Is the CCSD density matrix that of any state? NSeN with N1–Se–N2 at 90°, (10e, 9o)

The model geometry is linear, with these bond lengths in Å: each N–Se 1.61. From there the angle N1–Se–N2 is set to 90°. H is the Coulomb Hamiltonian of 10 electrons in the 9 natural orbitals of a ¹A₁ CASSCF/def2-SVP solution, with 19 inner orbitals (10 a₁, 1 a₂, 3 b₁, 5 b₂) kept full. This finite model is defined by its integrals in double precision, and its lower bounds say nothing about the continuum.

Orbitals (C2v labels; main atomic weights):
1 (b₁): π(N–Se); Se 4p 60%, N 2p 39%
2 (a₁): σ(N–Se); N 2p 55%, Se 4p 41%
3 (b₂): σ(N–Se); N 2p 62%, Se 4p 35%
4 (a₂): nonbonding π; N 2p 98%
5 (a₁): nonbonding; N 2p 93%
6 (b₂): nonbonding; N 2p 100%
7 (b₁): π*(N–Se); N 2p 61%, Se 4p 39%
8 (b₂): σ*(N–Se); Se 4p 55%, N 2p 31%
9 (a₁): σ*(N–Se); Se 4p 32%, N 2p 31%, Se 4s 17%, non-valence 10%

The determinant Φ with occupations |222220000⟩ lies at −2507.9884 hartree. E is H's lowest singlet eigenvalue, in millihartree (mEh) from there, and −E will be called the correlation energy. Which positivity conditions do the CCSD moments break, and does that take the CCSD energy below E?

Energy bounds are rounded outwards (lower ones down, upper ones up), and the Hartree–Fock, MP2, CCSD and CCSD(T) energies towards E. The bounds' gaps, and the percentages that follow, come from the printed numbers.

⟨H⟩ is linear in the one- and two-electron density matrices (the moments), so its minimum under conditions that every state obeys is a lower bound, here certified in interval arithmetic. The minimizing moments are called the optimum. With annihilators a, occupations n = a†a and their total N, ⟨B†B⟩ ≥ 0 for any linear combination B of monomials aa (D), a†a† (Q) or a†a (G). For aaa (T1) or a†aa (T2), the three-electron terms cancel in ⟨B†B + BB†⟩ ≥ 0. The moments are spin-invariant, and obey the sum rules ⟨X(N − 10)⟩ = ⟨XS_z⟩ = 0 for X = 1 or a†a.

Full CI (1,374 ¹A₁ functions) gives a state Ψ with the leading weights |222220000⟩ 0.769, |222202000⟩ 0.079, |222111100⟩ 0.046, |222020200⟩ 0.031, |222002200⟩ 0.012, |222022000⟩ 0.0059. Ψ proves E ≤ −252.06 and is numerically exact, so a lower bound's gap to that is its own slack. MP2, CCSD (iterated from the CISD amplitudes) and CCSD(T) are floating-point values for the same H, on the restricted Hartree–Fock solution that Φ relaxes to. Its HOMO–LUMO gap is 0.41 hartree. In mEh from Φ, it lies at −9.76, MP2 at −265.71, CCSD at −237.14 and CCSD(T) at −245.87.

The CCSD moments are symmetrized matrix elements between its left (Λ) and right states. They obey the sum rules and give its energy, but since the two states differ, squares need not be positive. Like the optima, they are uncertified. In this selection, n with no arrow counts both spins, and S is an orbital's spin.
rounded mean of | Ψ | CCSD | DQG+T1+T2 | DQG
n₁ | 1.975 | 1.982 | 1.971 | 1.956
n₂ | 1.967 | 1.971 | 1.966 | 1.958
n₃ | 1.967 | 1.971 | 1.965 | 1.958
n₄ | 1.831 | 1.873 | 1.818 | 1.766
n₅ | 1.742 | 1.771 | 1.740 | 1.735
n₆ | 0.271 | 0.238 | 0.278 | 0.343
n₇ | 0.180 | 0.134 | 0.192 | 0.196
n₈ | 0.039 | 0.034 | 0.041 | 0.052
n₉ | 0.028 | 0.025 | 0.029 | 0.037
a†₆↑a†₆↓a₅↓a₅↑ | −0.279 | −0.274 | −0.278 | −0.280
a†₇↑a†₇↓a₄↓a₄↑ | −0.192 | −0.166 | −0.194 | −0.198
a†₆↑a†₆↓a₄↓a₄↑ | −0.072 | −0.065 | −0.071 | −0.100
S₆·S₇ | −0.030 | −0.034 | −0.034 | −0.058
S₄·S₅ | −0.030 | −0.034 | −0.033 | −0.052

An eigenvalue is the least value of a condition's mean square over B with coefficients of norm 1. For the CCSD moments:
condition | eigenvalue | its operator B
D | −0.0020 | 0.69 a₇↓a₆↑ − 0.69 a₇↑a₆↓ − 0.16 a₅↓a₄↑ + 0.16 a₅↑a₄↓ + …
Q | −0.0023 | 0.81 a†₅↑a†₅↓ − 0.53 a†₄↑a†₄↓ + 0.22 a†₆↑a†₆↓ + …
G | −0.0022 | 0.58 a†₅↑a₇↑ + 0.58 a†₅↓a₇↓ − 0.39 a†₄↑a₆↑ − 0.39 a†₄↓a₆↓ + …
T1 | −0.0015 | 0.96 a₇↓a₇↑a₁↑ + 0.17 a₄↓a₄↑a₁↑ + …
T2 | −0.0060 | 0.40 n₆↓a₅↑ + 0.39 n₆↑a₅↑ − 0.39 a†₅↓a₆↓a₆↑ − 0.31 n₅↓a₅↑ − 0.31 a†₇↑a₆↑a₄↑ + …

CCSD violates D, for example on orbitals 4 [nonbonding π], 5, 6 [nonbonding] and 7 [π*(N–Se)]. Take B₁ = a₅↓a₄↑, B₂ = a₅↑a₄↓ and B₃ = a₇↓a₆↑.
rounded mean of | Ψ | CCSD
B₁†B₁ = n₄↑n₅↓ | 0.8246 | 0.8451
B₂†B₂ = n₄↓n₅↑ | 0.8246 | 0.8451
B₃†B₃ = n₆↑n₇↓ | 0.0400 | 0.0228
B₁†B₂ = a†₄↑a†₅↓a₅↑a₄↓ | −0.0201 | −0.0225
B₁†B₃ = a†₄↑a†₅↓a₇↓a₆↑ | 0.0824 | 0.0887
B₂†B₃ = a†₄↓a†₅↑a₇↓a₆↑ | −0.1267 | −0.1138
For B = B₁ − B₂ − 9B₃, the last column gives ⟨B†B⟩ = 0.8451 + 0.8451 + 81×0.0228 + 2×0.0225 − 18×0.0887 − 18×0.1138 = −0.0630, against 1.1656 in Ψ.

CCSD violates Q, for example on orbitals 5, 6 [nonbonding]. Take B₁ = a†₆↑a†₆↓ and B₂ = a†₅↑a†₅↓.
rounded mean of | Ψ | CCSD
B₁†B₁ = (1−n₆↑)(1−n₆↓) = 1 − n₆↑ − n₆↓ + n₆↑n₆↓ | 0.8348 | 0.8528
B₂†B₂ = (1−n₅↑)(1−n₅↓) = 1 − n₅↑ − n₅↓ + n₅↑n₅↓ | 0.0991 | 0.0867
B₁†B₂ = a₆↓a₆↑a†₅↑a†₅↓ = a†₅↑a†₅↓a₆↓a₆↑ | −0.2794 | −0.2742
In the last column the cross term's size exceeds the Cauchy–Schwarz limit √(0.8528×0.0867) = 0.2719. For B = B₁ + 3B₂, ⟨B†B⟩ = 0.8528 + 9×0.0867 − 6×0.2742 = −0.0121, against 0.0503 in Ψ.

CCSD violates G, for example on orbitals 4 [nonbonding π], 5, 6 [nonbonding] and 7 [π*(N–Se)]. Take B₁ = a†₇↑a₄↓, B₂ = a†₅↑a₆↓ and B₃ = a†₄↑a₇↓.
rounded mean of | Ψ | CCSD
B₁†B₁ = n₄↓(1−n₇↑) = n₄↓ − n₄↓n₇↑ | 0.8805 | 0.9074
B₂†B₂ = (1−n₅↑)n₆↓ = n₆↓ − n₅↑n₆↓ | 0.1061 | 0.0948
B₃†B₃ = (1−n₄↑)n₇↓ = n₇↓ − n₄↑n₇↓ | 0.0552 | 0.0378
B₁†B₂ = a†₄↓a₇↑a†₅↑a₆↓ = −a†₄↓a†₅↑a₇↑a₆↓ | −0.0824 | −0.0887
B₁†B₃ = a†₄↓a₇↑a†₄↑a₇↓ = −a†₄↑a†₄↓a₇↓a₇↑ | 0.1921 | 0.1664
B₂†B₃ = a†₆↓a₅↑a†₄↑a₇↓ = −a†₄↑a†₆↓a₇↓a₅↑ | −0.0386 | −0.0434
For B = B₁ − 2B₂ − 6B₃, the last column gives ⟨B†B⟩ = 0.9074 + 4×0.0948 + 36×0.0378 + 4×0.0887 − 12×0.1664 − 24×0.0434 = −0.0362, against 0.3901 in Ψ.

CCSD violates T1, for example on orbitals 1 [π(N–Se)], 4 [nonbonding π] and 7 [π*(N–Se)]. Take B₁ = a₄↓a₄↑a₁↑ and B₂ = a₇↓a₇↑a₁↑ (braces are anticommutators).
rounded mean of | Ψ | CCSD
{B₁†, B₁} = n₁↑n₄↑n₄↓ + (1−n₁↑)(1−n₄↑)(1−n₄↓) = 1 − n₁↑ − n₄↑ − n₄↓ + n₁↑n₄↑ + n₁↑n₄↓ + n₄↑n₄↓ | 0.8735 | 0.8988
{B₂†, B₂} = n₁↑n₇↑n₇↓ + (1−n₁↑)(1−n₇↑)(1−n₇↓) | 0.0489 | 0.0303
{B₁†, B₂} = [n₁↑ + (1−n₁↑)]a†₄↑a†₄↓a₇↓a₇↑ = a†₄↑a†₄↓a₇↓a₇↑ | −0.1921 | −0.1664
In the last column the cross term's size exceeds the Cauchy–Schwarz limit √(0.8988×0.0303) = 0.1650. For B = B₁ + 5B₂, ⟨B†B + BB†⟩ = 0.8988 + 25×0.0303 − 10×0.1664 = −0.0077, against 0.1750 in Ψ.

CCSD violates T2, for example on orbitals 1 [π(N–Se)], 4 [nonbonding π], 5, 6 [nonbonding] and 7 [π*(N–Se)]. Take B₁ = a†₆↓a₄↑a₁↑, B₂ = a†₇↓a₅↑a₁↑ and B₃ = a†₅↓a₇↑a₁↑.
rounded mean of | Ψ | CCSD
{B₁†, B₁} = n₁↑n₄↑(1−n₆↓) + (1−n₁↑)(1−n₄↑)n₆↓ = n₆↓ + n₁↑n₄↑ − n₁↑n₆↓ − n₄↑n₆↓ | 0.8076 | 0.8280
{B₂†, B₂} = n₁↑n₅↑(1−n₇↓) + (1−n₁↑)(1−n₅↑)n₇↓ | 0.8100 | 0.8278
{B₃†, B₃} = n₁↑(1−n₅↓)n₇↑ + (1−n₁↑)n₅↓(1−n₇↑) | 0.0321 | 0.0158
{B₁†, B₂} = −[n₁↑ + (1−n₁↑)]a†₄↑a†₇↓a₆↓a₅↑ = −a†₄↑a†₇↓a₆↓a₅↑ | −0.0117 | −0.0115
{B₁†, B₃} = [n₁↑ + (1−n₁↑)]a†₄↑a†₅↓a₇↑a₆↓ = a†₄↑a†₅↓a₇↑a₆↓ | −0.1267 | −0.1138
{B₂†, B₃} = −[n₁↑ + (1−n₁↑)]a†₅↑a†₅↓a₇↓a₇↑ = −a†₅↑a†₅↓a₇↓a₇↑ | 0.0249 | 0.0252
For B = 3B₁ − B₂ + 23B₃, the last column gives ⟨B†B + BB†⟩ = 9×0.8280 + 0.8278 + 529×0.0158 + 6×0.0115 − 138×0.1138 − 46×0.0252 = −0.1566, against 6.4995 in Ψ.

The lower bounds L are:
conditions | L | gap over −E | seconds
DQ | −1978.99 | 685% | 0.2
DQG | −281.47 | 12% | 0.2
DQG+T1 | −269.19 | 6.8% | 0.8
DQG+T1+T2 | −255.93 | 1.5% | 4.9
Each comes with an identity ⟨H⟩ − L = a sum of squares, which holds for any moments that obey the sum rules. Split by condition, the certificates found give, in mEh:
certificate | moments | D | Q | G | T1 | T2 | rounding | ⟨H⟩ − L
DQ | Ψ | 435.79 | 1291.13 | – | – | – | 0.01 | 1726.93
DQ | CCSD | 436.18 | 1305.68 | – | – | – | −0.01 | 1741.85
DQG | Ψ | 1.91 | 5.79 | 21.70 | – | – | 0.01 | 29.41
DQG | CCSD | 1.58 | 5.67 | 37.08 | – | – | 0.00 | 44.33
DQG+T1 | Ψ | 0.25 | 1.39 | 8.66 | 6.82 | – | 0.01 | 17.13
DQG+T1 | CCSD | 0.18 | 0.86 | 25.47 | 5.53 | – | 0.01 | 32.05
DQG+T1+T2 | Ψ | 0.00 | 0.12 | 0.76 | 0.03 | 2.96 | 0.00 | 3.87
DQG+T1+T2 | CCSD | 0.00 | 0.14 | 5.46 | 0.04 | 13.15 | 0.00 | 18.79

CCSD is at least 14.92 mEh above E (about 5.9% of −E), although no state has its moments. CCSD(T) is at least 6.19 mEh above E (about 2.5% of −E). Only DQG+T1+T2 shows that MP2 is below E, and puts it at least 9.78 mEh below (about 3.9% of −E).